Bounds on the spread of a π₂ hole in 2-fluoropyrrole

2-Fluoropyrrole, C₄H₄FN, is the planar ring NH–C(F)–CH–CH–CH, numbered 1 to 5 in that order, with F6 on C2. The ring atoms lie on a circle in the yz plane, with z pointing from its centre to N1 and numbers increasing from +z towards +y, and outside bonds are radial. It has N1–C2 = 1.36, C2–C3 = 1.38, C3–C4 = 1.43, C4–C5 = 1.38, C5–N1 = 1.38, C2–F6 = 1.33, N–H = 1.01 and C–H = 1.09 Å. Ĥ is the Coulomb Hamiltonian of 8 π electrons (36 more are frozen) in 6 orbitals: π₁² π₂² π₃² π₄² of Hartree–Fock (RHF) in cc-pVDZ, and the 2 virtual π combinations closest to the STO-3G space. Its rounded integrals define a finite-basis problem, not the continuum one. Energies are in eV, with totals counted from E(RHF) = −307.675 Eh. The Fock levels are π₁ −19.29 (81% on F6), π₂ −15.51 (48% on N1), π₃ −9.75, π₄ −8.09 (37% on C5), π₅ 7.65 (32% on C2) and π₆ 9.76 (36% on C4). Percentages are uncertified weights of orbitals on atoms and, below, of vectors in excitations i → a of the RHF determinant (only the largest are listed).

ψ is the lowest of 105 ¹A′ states (in Cs). An electron is suddenly removed from π₂. Bound the probability F(t) that the ion is left less than t above ψ, from k Lanczos steps on the normalized hole state. Their diagonal and off-diagonal elements a_k and b_k are fixed by its first 2k energy moments (ψ comes from an untimed, verified diagonalization). Bounds are rounded outwards. Widths are taken from the printed bounds; other table entries, intermediate steps and diagnostics use unrounded values.

The π₂ spin orbital has occupation 0.9931, and its hole spreads over 210 ²A″ states with mean a₁ = 15.606, against Koopmans' 15.51. The variance, b₁² = 3.774², is 25% π₂ π₃ → π₅, 22% π₃² → π₅ and 13% π₄² → π₅. By Cantelli, F(12) ≤ 3.774²/(3.774² + 3.606²) ≈ 0.523 and F(24) ≥ 8.394²/(3.774² + 8.394²) ≈ 0.831.

With a₂ = 27.013 and b₂ = 10.394, the orthonormal polynomials at t = 18 are p₁ = 2.394/3.774 = 0.6343 and p₂ = (−9.013×0.6343 − 3.774)/10.394 = −0.9131. So a line at 18 can hold at most 1/(1 + 0.6343² + 0.9131²) ≈ 0.448. It does so when the Lanczos matrix is extended to 3×3 with the diagonal element 18 − 10.394×0.6343/(−0.9131) ≈ 25.2, which gives the rounded weights 0.5356 at 12.9, 0.4472 at 18 and 0.0172 at 36.9. By the Chebyshev–Markov–Stieltjes inequalities, its weight below t, without and with that line, encloses the true one: F(18) is in [0.535, 0.983]. No gap is needed.

The chain goes on with (a, b) = (38.1, 13.8), (38.6, 11.9), …, and 32 steps take 4 ms. The table bounds F(t), and its last row the most that any cell of a fine partition of the energy axis can hold:
t | k = 1 | k = 2 | k = 4 | k = 8 | k = 16 | k = 32
12 | [0, 0.523] | [0, 0.340] | [0, 0.151] | [0, 0.075] | [0.001, 0.004] | [0.001, 0.002]
14 | [0, 0.847] | [0, 0.827] | [0.008, 0.796] | [0.095, 0.733] | [0.552, 0.623] | [0.604, 0.605]
15 | [0, 0.975] | [0.010, 0.957] | [0.240, 0.859] | [0.384, 0.793] | [0.595, 0.647] | [0.604, 0.605]
16 | [0.010, 1] | [0.162, 0.973] | [0.448, 0.895] | [0.523, 0.842] | [0.603, 0.749] | [0.604, 0.653]
17 | [0.119, 1] | [0.373, 0.979] | [0.563, 0.927] | [0.600, 0.894] | [0.661, 0.831] | [0.755, 0.765]
18 | [0.286, 1] | [0.535, 0.983] | [0.635, 0.955] | [0.659, 0.939] | [0.736, 0.879] | [0.759, 0.825]
20 | [0.575, 1] | [0.717, 0.990] | [0.742, 0.982] | [0.788, 0.972] | [0.852, 0.958] | [0.922, 0.939]
24 | [0.831, 1] | [0.854, 0.999] | [0.901, 0.992] | [0.932, 0.983] | [0.949, 0.975] | [0.965, 0.968]
any one line | ≤ 1 | ≤ 0.95 | ≤ 0.79 | ≤ 0.68 | ≤ 0.62 | ≤ 0.61

Diagonalization (uncertified) finds the main lines 0.60 at 13.43 (57% π₂ hole), 0.14 at 16.07 (55% π₄² → π₅), 0.065 at 18.02 (62% π₁ hole) and 0.11 at 19.18 (31% π₃ π₄ → π₆). The widest interval left, at t = 18, is 0.02 eV from the line at 18.02. By k = 32, at least 39% of the π₂ hole is provably outside its strongest line.

For each hole, the same bounds on F at a window's two ends bound the weight in it:
hole | occupation | a₁ | b₁ | k | heaviest Ritz line | window | weight in it
π₁ | 0.999 | 19.21 | 3.75 | 32 | 0.656 at 18.01 | 16 to 20 | [0.906, 0.919]
π₂ | 0.993 | 15.61 | 3.77 | 32 | 0.603 at 13.43 | 11 to 15 | [0.602, 0.603]
π₃ | 0.982 | 10.13 | 3.39 | 32 | 0.932 at 9.31 | 7 to 11 | [0.934, 0.935]
π₄ | 0.969 | 8.72 | 2.80 | 32 | 0.948 at 8.13 | 6 to 10 | [0.949, 0.950]